A sum of squares for a p-wave superconductor on a bow tie

The c are fermion operators, and n = c†c. The number of particles is free. Enclose the lowest eigenvalue E₀ of
  (a) H = (2c₂c₁ + c₃c₁ + c₃c₂ + c₄c₃ + c₅c₃ + 2c₅c₄ − 2c†₁c₂ − c†₁c₃ − c†₂c₃ − c†₃c₄ − c†₃c₅ − 2c†₄c₅ + h.c.)
  (b) H = (c₂c₁ + c₃c₁ + c₃c₂ + c₄c₃ + c₅c₃ + c₅c₄ − 2c†₁c₂ − c†₁c₃ − c†₂c₃ − c†₃c₄ − c†₃c₅ − 2c†₄c₅ + h.c.)

Bounds are rounded outwards (lower ones down, upper ones up). Unless stated otherwise, percentages come from the rounded numbers as printed.

(a) The aim is to write the energy as a constant plus squares A†A, whose means cannot be negative. H is unchanged by complex conjugation. Average the ground state over the group that this generates, and write ≃ between operators that then have equal means. Then H ≃ 4c₂c₁ + 2c₃c₁ + 2c₃c₂ + 2c₄c₃ + 2c₅c₃ + 4c₅c₄ − 4c†₁c₂ − 2c†₁c₃ − 2c†₂c₃ − 2c†₃c₄ − 2c†₃c₅ − 4c†₄c₅. Take
  A₁ = 6c₃ + 3c₄ − 7c₅ + 6c†₃ + 9c†₄ + 7c†₅
    A₁†A₁ = 166 − 72n₄ + (36c₄c₃ + 84c₅c₃ + 84c₅c₄ − 36c†₃c₄ − 84c†₃c₅ − 84c†₄c₅ + h.c.) ≃ 166 − 72n₄ + 72c₄c₃ + 168c₅c₃ + 168c₅c₄ − 72c†₃c₄ − 168c†₃c₅ − 168c†₄c₅
  A₂ = 5c₁ − 3c₂ − 2c₃ + 5c†₁ + 5c†₂ + 2c†₃
    A₂†A₂ = 54 − 16n₂ + (40c₂c₁ + 20c₃c₁ + 4c₃c₂ − 40c†₁c₂ − 20c†₁c₃ − 4c†₂c₃ + h.c.) ≃ 54 − 16n₂ + 80c₂c₁ + 40c₃c₁ + 8c₃c₂ − 80c†₁c₂ − 40c†₁c₃ − 8c†₂c₃
  A₃ = 2c₃ − 6c₄ + 3c₅ + 2c†₃ − 3c†₅
    A₃†A₃ = 13 + 36n₄ + (12c₄c₃ − 12c₅c₃ + 18c₅c₄ − 12c†₃c₄ + 12c†₃c₅ − 18c†₄c₅ + h.c.) ≃ 13 + 36n₄ + 24c₄c₃ − 24c₅c₃ + 36c₅c₄ − 24c†₃c₄ + 24c†₃c₅ − 36c†₄c₅
  A₄ = 3c₂ − 2c₃ + c†₂ + 2c†₃
    A₄†A₄ = 5 + 8n₂ + (8c₃c₂ − 8c†₂c₃ + h.c.) ≃ 5 + 8n₂ + 16c₃c₂ − 16c†₂c₃
Let W = A₁†A₁ + 3A₂†A₂ + 2A₃†A₃ + 6A₄†A₄, and compare it with the energy term by term:
operator | coefficient in W | in 60H
c†₁c₂ | 3·(−80) = −240 | −240
c†₁c₃ | 3·(−40) = −120 | −120
c†₂c₃ | 3·(−8) + 6·(−16) = −120 | −120
c†₃c₄ | −72 + 2·(−24) = −120 | −120
c†₃c₅ | −168 + 2·24 = −120 | −120
c†₄c₅ | −168 + 2·(−36) = −240 | −240
c₂c₁ | 3·80 = 240 | 240
c₃c₁ | 3·40 = 120 | 120
c₃c₂ | 3·8 + 6·16 = 120 | 120
c₄c₃ | 72 + 2·24 = 120 | 120
c₅c₃ | 168 + 2·(−24) = 120 | 120
c₅c₄ | 168 + 2·36 = 240 | 240
n₄ | −72 + 2·36 = 0 | 0
n₂ | 3·(−16) + 6·8 = 0 | 0
1 | 166 + 3·54 + 2·13 + 6·5 = 384 | 0
So 60H ≃ W − 384. As ⟨W⟩ ≥ 0, E₀ ≥ −32/5 = −6.4.

For an upper bound, take the state (unnormalized; a ket lists its sites' occupations, and its own creation operators stand in the order of those sites):
  2|10000⟩ + |01000⟩ + 2|00100⟩ + |00010⟩ + 2|00001⟩ − |11100⟩ − |11001⟩ − |10110⟩ − 2|10101⟩ − |10011⟩ − |01101⟩ − |00111⟩ on sites 1, 2, 3, 4 and 5, with ⟨c†₁c₂⟩ = ⟨c†₁c₃⟩ = ⟨c†₂c₃⟩ = ⟨c†₃c₄⟩ = ⟨c†₃c₅⟩ = ⟨c†₄c₅⟩ = 1/6, ⟨c₂c₁⟩ = ⟨c₃c₁⟩ = ⟨c₃c₂⟩ = ⟨c₄c₃⟩ = ⟨c₅c₃⟩ = ⟨c₅c₄⟩ = −1/6
This gives −16·(1/6) = −8/3 from the hopping and 16·(−1/6) = −8/3 from the pairing. So ⟨H⟩ = −16/3 ≤ −5.3333.

Hence −6.4 ≤ E₀ ≤ −5.3333, a gap of 20% of the energy that the trial state gains by hopping and pairing (5.333). Numerically (uncertified) E₀ ≈ −6.3246, so the upper bound has 93% of the slack. Of the unrounded lower bound's slack in the ground state, in shares rounded to add up, the squares in turn hold 22%, 31%, 28%, 19%.

(b) Average as before. Then H ≃ 2c₂c₁ + 2c₃c₁ + 2c₃c₂ + 2c₄c₃ + 2c₅c₃ + 2c₅c₄ − 4c†₁c₂ − 2c†₁c₃ − 2c†₂c₃ − 2c†₃c₄ − 2c†₃c₅ − 4c†₄c₅. Take
  A₁ = 2c₁ − 2c₃ + 3c†₁ + 3c†₂ + 2c†₃
    A₁†A₁ = 22 − 5n₁ − 9n₂ + (6c₂c₁ + 10c₃c₁ + 6c₃c₂ − 9c†₁c₂ − 10c†₁c₃ − 6c†₂c₃ + h.c.) ≃ 22 − 5n₁ − 9n₂ + 12c₂c₁ + 20c₃c₁ + 12c₃c₂ − 18c†₁c₂ − 20c†₁c₃ − 12c†₂c₃
  A₂ = 2c₃ − 2c₅ + 2c†₃ + 3c†₄ + 3c†₅
    A₂†A₂ = 22 − 9n₄ − 5n₅ + (6c₄c₃ + 10c₅c₃ + 6c₅c₄ − 6c†₃c₄ − 10c†₃c₅ − 9c†₄c₅ + h.c.) ≃ 22 − 9n₄ − 5n₅ + 12c₄c₃ + 20c₅c₃ + 12c₅c₄ − 12c†₃c₄ − 20c†₃c₅ − 18c†₄c₅
  A₃ = 2c₃ − 9c₄ + 7c₅ + 2c†₃ − 2c†₅
    A₃†A₃ = 8 + 81n₄ + 45n₅ + (18c₄c₃ − 18c₅c₃ + 18c₅c₄ − 18c†₃c₄ + 18c†₃c₅ − 63c†₄c₅ + h.c.) ≃ 8 + 81n₄ + 45n₅ + 36c₄c₃ − 36c₅c₃ + 36c₅c₄ − 36c†₃c₄ + 36c†₃c₅ − 126c†₄c₅
  A₄ = 7c₁ − 9c₂ + 2c₃ + 2c†₁ − 2c†₃
    A₄†A₄ = 8 + 45n₁ + 81n₂ + (18c₂c₁ − 18c₃c₁ + 18c₃c₂ − 63c†₁c₂ + 18c†₁c₃ − 18c†₂c₃ + h.c.) ≃ 8 + 45n₁ + 81n₂ + 36c₂c₁ − 36c₃c₁ + 36c₃c₂ − 126c†₁c₂ + 36c†₁c₃ − 36c†₂c₃
Let W = 9A₁†A₁ + 9A₂†A₂ + A₃†A₃ + A₄†A₄:
operator | in W | in 72H
c†₁c₂ | 9·(−18) − 126 = −288 | −288
c†₁c₃ | 9·(−20) + 36 = −144 | −144
c†₂c₃ | 9·(−12) − 36 = −144 | −144
c†₃c₄ | 9·(−12) − 36 = −144 | −144
c†₃c₅ | 9·(−20) + 36 = −144 | −144
c†₄c₅ | 9·(−18) − 126 = −288 | −288
c₂c₁ | 9·12 + 36 = 144 | 144
c₃c₁ | 9·20 − 36 = 144 | 144
c₃c₂ | 9·12 + 36 = 144 | 144
c₄c₃ | 9·12 + 36 = 144 | 144
c₅c₃ | 9·20 − 36 = 144 | 144
c₅c₄ | 9·12 + 36 = 144 | 144
n₁ | 9·(−5) + 45 = 0 | 0
n₂ | 9·(−9) + 81 = 0 | 0
n₅ | 9·(−5) + 45 = 0 | 0
n₄ | 9·(−9) + 81 = 0 | 0
1 | 9·22 + 9·22 + 8 + 8 = 412 | 0
So 72H ≃ W − 412. Thus E₀ ≥ −103/18 ≥ −5.7223.

For an upper bound, take the state:
  3|10000⟩ + 3|01000⟩ + 2|00100⟩ + 3|00010⟩ + 3|00001⟩ − |11001⟩ − 3|10110⟩ − 4|10101⟩ − |10011⟩ − 3|01110⟩ − 3|01101⟩ on sites 1, 2, 3, 4 and 5, with ⟨c†₁c₂⟩ = ⟨c†₄c₅⟩ = 6/17, ⟨c†₁c₃⟩ = ⟨c†₃c₅⟩ = 3/85, ⟨c†₂c₃⟩ = ⟨c†₃c₄⟩ = 2/17, ⟨c₂c₁⟩ = ⟨c₅c₄⟩ = −3/85, ⟨c₃c₁⟩ = ⟨c₅c₃⟩ = −21/85, ⟨c₃c₂⟩ = ⟨c₄c₃⟩ = −18/85
This gives −8·(6/17) − 4·(3/85) − 4·(2/17) = −292/85 from the hopping and 4·(−3/85) + 4·(−21/85) + 4·(−18/85) = −168/85 from the pairing. So ⟨H⟩ = −92/17 ≤ −5.4117.

Hence −5.7223 ≤ E₀ ≤ −5.4117, a gap of 5.7% of the energy that the trial state gains by hopping and pairing (5.412). Numerically E₀ ≈ −5.6569, so the upper bound has 79% of the slack. The squares hold 29%, 29%, 21%, 21%.